Casimir bounds for Fe₁₀Mn₄ as an elongated hexagonal bipyramid

Sites 1, 2, 7, 8 are Mn²⁺ (s = 5/2); sites 3, 4, 5, 6, 9…14 are Fe³⁺ (s = 5/2). H = Σ J Sᵢ·Sⱼ over 30 bonds (model values, cm⁻¹):
J = 30 on 3–4, 3–9, 5–6, 6–12, 9–10, 11–12
J = 20 on 1–6, 1–13, 2–3, 2–13, 7–12, 7–14, 8–9, 8–14
J = 10 on 3–13, 4–5, 4–10, 4–13, 5–11, 5–13, 6–13, 9–14, 10–11, 10–14, 11–14, 12–14
J = 2 on 1–2, 1–7, 2–8, 7–8
Bound E₀, the lowest of its 7.8×10¹⁰ energies, by splitting H into solvable pieces.

Bounds, including those in the coupled state's steps, are rounded outwards (lower ones down, upper ones up). Gaps, the slack and its shares come from the printed numbers.

If H is a sum of pieces, E₀ is at least the sum of their lowest eigenvalues. S(A) sums the spins on the sites A, so S(A)² = Σ s(s+1) + 2Σ Sᵢ·Sⱼ. Two such spins of sizes a and b, coupled to c (written a ⊗ b → c), have S(A)·S(B) = [c(c+1) − a(a+1) − b(b+1)]/2. Images are under the 4 symmetries generated by (1 2)(3 6)(4 5)(7 8)(9 12)(10 11) and (1 7)(2 8)(3 9)(4 10)(5 11)(6 12)(13 14).

Minimizing each bond, E₀ ≥ −4×2×(5/2)×(5/2 + 1) − 8×20×(5/2)×(5/2 + 1) − 6×30×(5/2)×(5/2 + 1) − 12×10×(5/2)×(5/2 + 1) = −4095. That would need S₁₃·S(1…6) = −6×8.75 = −52.5, below its minimum −40.

A star is a site with some of its neighbours. A linear program shares the couplings among stars:
  10 S₃·S(2,4,9,13) ≥ −10×(5/2)×(10 + 1) = −275; likewise S₆·S(1,5,12,13), S₉·S(3,8,10,14) and S₁₂·S(6,7,11,14)
  10 S₁₃·S(1,2,4,5) ≥ −10×(5/2)×(10 + 1) = −275; likewise S₁₄·S(7,8,10,11)
  S₁·S(2,7,13) ≥ −(5/2)×(15/2 + 1) = −21.25; likewise S₂·S(1,8,13), S₇·S(1,8,14) and S₈·S(2,7,14)
  5 S₄·S(3,5,10) ≥ −5×(5/2)×(15/2 + 1) = −106.25; likewise S₅·S(4,6,11), S₁₀·S(4,9,11) and S₁₁·S(5,10,12)
  10 S₃·S(2,4) ≥ −10×(5/2)×(5 + 1) = −150; likewise S₆·S(1,5), S₉·S(8,10) and S₁₂·S(7,11)
  5 S₃·S(4,9) ≥ −5×(5/2)×(5 + 1) = −75; likewise S₆·S(5,12), S₉·S(3,10) and S₁₂·S(6,11)
  9 S₁₃·S(1,2) ≥ −9×(5/2)×(5 + 1) = −135; likewise S₁₄·S(7,8)
Pairs in several pieces get their full J: 2×1 = 2 on 1–2, 1–7; 2×10 = 20 on 1–6; 10 + 9 + 1 = 20 on 1–13; 2×10 + 2×5 = 30 on 3–4, 3–9; 2×5 = 10 on 4–5, 4–10 (and pairs equivalent by symmetry). So E₀ ≥ −4×275 − 2×275 − 4×21.25 − 4×106.25 − 4×150 − 4×75 − 2×135 = −3330. No weights do better: ⟨Sᵢ·Sⱼ⟩ = −7.5 on 1–2, 1–13; −6.25 on 1–6, 1–7, 3–9, 3–13, 4–5, 4–10, 4–13; −8.75 on 3–4 (and images) obeys all such inequalities at this energy. But it makes S(1,2,13)² = 26.25 + 2×(−3×7.5) = −18.75, below its minimum 0.75.

Adding triangles:
  S₁·S(7,13) ≥ −(5/2)×(5 + 1) = −15; likewise S₂·S(8,13), S₇·S(1,14) and S₈·S(2,14)
  S(1,2,13)² ≥ (1/2)×(3/2) = 0.75; likewise S(7,8,14)²
  5 S(1,6,13)² ≥ 5×(1/2)×(3/2) = 3.75; likewise S(2,3,13)², S(7,12,14)² and S(8,9,14)²
  10 S₃·S(2,4) ≥ −10×(5/2)×(5 + 1) = −150; likewise S₆·S(1,5), S₉·S(8,10) and S₁₂·S(7,11)
  15 S₃·S(4,9) ≥ −15×(5/2)×(5 + 1) = −225; likewise S₆·S(5,12), S₉·S(3,10) and S₁₂·S(6,11)
  5 S₄·S(3,10) ≥ −5×(5/2)×(5 + 1) = −75; likewise S₅·S(6,11), S₁₀·S(4,9) and S₁₁·S(5,12)
  5 S(4,5,13)² ≥ 5×(1/2)×(3/2) = 3.75; likewise S(10,11,14)²
  7 S₁₃·S(1,2) ≥ −7×(5/2)×(5 + 1) = −105; likewise S₁₄·S(7,8)
Pairs in several pieces get their full J: 2×10 = 20 on 1–6; 2×1 = 2 on 1–7; 10 + 7 + 2 + 1 = 20 on 1–13; 15 + 10 + 5 = 30 on 3–4; 2×15 = 30 on 3–9; 2×5 = 10 on 4–10 (and pairs equivalent by symmetry). Subtract the squares' s(s+1) terms, 96×8.75 = 840. So E₀ ≥ −4×15 + 2×0.75 + 4×3.75 − 4×150 − 4×225 − 4×75 + 2×3.75 − 2×105 − 840 = −2886. Bicliques such as S(1,3)·S(2,13) gain nothing.

S(A)², S(B)² and S(A)·S(B) commute, so mixed pieces are solvable too, bonded or not:
  4 S₃·S(2,4,9) ≥ −4×(5/2)×(15/2 + 1) = −85; likewise S₆·S(1,5,12), S₉·S(3,8,10) and S₁₂·S(6,7,11)
  5 S₄·S(3,5,13) + S(3,5,13)² is least at 5/2 ⊗ 11/2 → 3: 5×(−16.25) + 35.75 = −45.5 [4 images]
  16 S₁·S(6,13) + 4.3 S(6,13)² is least at 5/2 ⊗ 4 → 3/2: 16×(−12.5) + 4.3×20 = −114 [4 images]
  11 S₃·S(4,9) ≥ −11×(5/2)×(5 + 1) = −165; likewise S₆·S(5,12), S₉·S(3,10) and S₁₂·S(6,11)
  −2 S₃·S(5,13) + 0.8 S(5,13)² is least at 5/2 ⊗ 3 → 11/2: −2×7.5 + 0.8×12 = −5.4 [4 images]
  5 S₄·S(3,10) ≥ −5×(5/2)×(5 + 1) = −75; likewise S₅·S(6,11), S₁₀·S(4,9) and S₁₁·S(5,12)
  4 S₁₃·S(1,2) + S(1,2)² is least at 5/2 ⊗ 5 → 5/2: 4×(−15) + 30 = −30 [2 images]
  1.4 S₁₃·S(3,4) + 2.5 S(3,4)² is least at 5/2 ⊗ 0 → 5/2: 1.4×0 + 2.5×0 = 0 [4 images]
  2 S₁·S₇ ≥ −2×(5/2)×(5/2 + 1) = −17.5; likewise S₂·S₈
Pairs in several pieces get their full J: 16 + 4 = 20 on 1–6, 1–13; 11 + 3×5 + 4 = 30 on 3–4; 2 − 2 = 0 on 3–5; 2×11 + 2×4 = 30 on 3–9; 8.6 + 2 + 1.4 − 2 = 10 on 3–13; 2×5 = 10 on 4–5, 4–10; 5 + 2 + 1.6 + 1.4 = 10 on 4–13 (and pairs equivalent by symmetry). Subtract the squares' s(s+1) terms, 76.8×8.75 = 672. So E₀ ≥ −4×85 − 4×45.5 − 4×114 − 4×165 − 4×5.4 − 4×75 − 2×30 − 2×17.5 − 672 = −2726.6.

Any state's mean energy bounds E₀ from above. A collinear state with 3, 6, 7, 8, 10, 11, 13 down frustrates 1–2, 3–13, 4–5, 6–13, 7–8, 9–14, 10–11, 12–14 and gives −6×187.5 − 8×125 − 6×62.5 − 2×12.5 + 2×12.5 + 6×62.5 = −2125. In a coupled state Sᵢ acts as gᵢS(A) (projection theorem), with g = 1 at first. Joining A to B adds the energy K times the product S(A)·S(B), where K = Σ J gᵢgⱼ over the bonds between them:
  Align S(1,5,12) to 15/2: g = 1/3.
  Align S(2,14) to 5: g = 1/2.
  Align S(3,8,10) to 15/2: g = 1/3.
  Align S(4,9) to 5: g = 1/2.
  Align S(6,11) to 5: g = 1/2.
  Align S(7,13) to 5: g = 1/2.
  S(1,5,12) with S(6,11), 15/2 ⊗ 5 → 5/2: product (8.75 − 63.75 − 30)/2 = −42.5, K = 20×(1/3)×(1/2) + 3×30×(1/3)×(1/2) + 10×(1/3)×(1/2) = 20, energy −850; g scales by (63.75 − 42.5)/8.75 = 17/7 and −10/7.
  S(3,8,10) with S(4,9), 15/2 ⊗ 5 → 5/2: product (8.75 − 63.75 − 30)/2 = −42.5, K = 3×30×(1/3)×(1/2) + 20×(1/3)×(1/2) + 10×(1/3)×(1/2) = 20, energy −850; g scales by (63.75 − 42.5)/8.75 = 17/7 and −10/7.
  S(2,14) with S(3,4,8,9,10), 5 ⊗ 5/2 → 5/2: product (8.75 − 30 − 8.75)/2 = −15, K = 2×20×(1/2)×(17/21) + 2×(1/2)×(17/21) + 10×(−5/7)×(1/2) + 10×(1/2)×(17/21) = 367/21, energy −1835/7; g scales by (30 − 15)/8.75 = 12/7 and −5/7.
  S(1,5,6,11,12) with S(7,13), 5/2 ⊗ 5 → 5/2: product (8.75 − 8.75 − 30)/2 = −15, K = 2×(1/2)×(17/21) + 2×20×(1/2)×(17/21) + 10×(1/2)×(17/21) + 10×(−5/7)×(1/2) = 367/21, energy −1835/7; g scales by (8.75 − 15)/8.75 = −5/7 and 12/7.
  S(1,5,6,7,11,12,13) with S(2,3,4,8,9,10,14), 5/2 ⊗ 5/2 → 0: product (0 − 8.75 − 8.75)/2 = −8.75, K = 2×2×(−85/147)×(6/7) + 2×10×(−85/147)×(25/49) + 2×20×(6/7)×(6/7) + 2×10×(25/49)×(6/7) + 2×10×(−85/147)×(6/7) > 20.338, energy < −177.95.
So E₀ ≤ −2×850 − 2×1835/7 − 177.95 < −2402.2, with S = 0.

method | certified E₀ | relative gap to −2504.6
30 bonds | ≥ −4095.0 | 63%
+ 246 stars | ≥ −3330.0 | 33%
+ 12 triangles | ≥ −2886.0 | 15%
+ 18 bicliques | ≥ −2886.0 | 15%
32 pieces as above | ≥ −2726.6 | 8.9%
best mixed pieces found on pairs, ≤ 6 connected sites, stars or bicliques (0.6 s) | ≥ −2668.3 | 6.5%
SDP, ⟨O†O⟩ ≥ 0 for O linear in the spins (28 moments, <0.1 s) | ≥ −3069.3 | 23%
SDP, O quadratic (1127 moments, 2 s) | ≥ −2524.3 | 0.79%
collinear | ≤ −2125.0 | 15%
coupled | ≤ −2402.2 | 4.1%
matrix-product state (80 multiplets kept, S = 0, 7 s) | ≤ −2504.6 | 0

Uncertified ⟨Sᵢ·Sⱼ⟩, averaged over images, in the matrix-product state (coupled state in brackets): 3.59 (4.34) on 1–2, −6.16 (−6.58) on 1–6, −6.11 (−6.07) on 1–7, −6.59 (−6.25) on 1–13, −7.38 (−7.08) on 3–4, −6.83 (−7.08) on 3–9, 3.53 (4.85) on 3–13, −1.89 (2.58) on 4–5, −6.81 (−7.08) on 4–10, −3.67 (−4.95) on 4–13. The last split's slack, −2504.6 + 2726.6 = 222, divides among its pieces by how far their means in that state (from unrounded correlations) exceed their minima:
piece | mean | minimum | share with images
16 S₁·S(6,13) + 4.3 S(6,13)² | −98.4 | −114 | 28%
5 S₄·S(3,5,13) + S(3,5,13)² | −35.8 | −45.5 | 17%
11 S₃·S(4,9) | −156.3 | −165 | 16%
1.4 S₁₃·S(3,4) + 2.5 S(3,4)² | 6.7 | 0 | 12%
5 S₄·S(3,10) | −70.9 | −75 | 7%
−2 S₃·S(5,13) + 0.8 S(5,13)² | −1.8 | −5.4 | 6%
4 S₃·S(2,4,9) | −81.5 | −85 | 6%
2 S₁·S₇ | −12.2 | −17.5 | 5%
4 S₁₃·S(1,2) + S(1,2)² | −28.0 | −30 | 2%
Rounding makes the shares total 99%.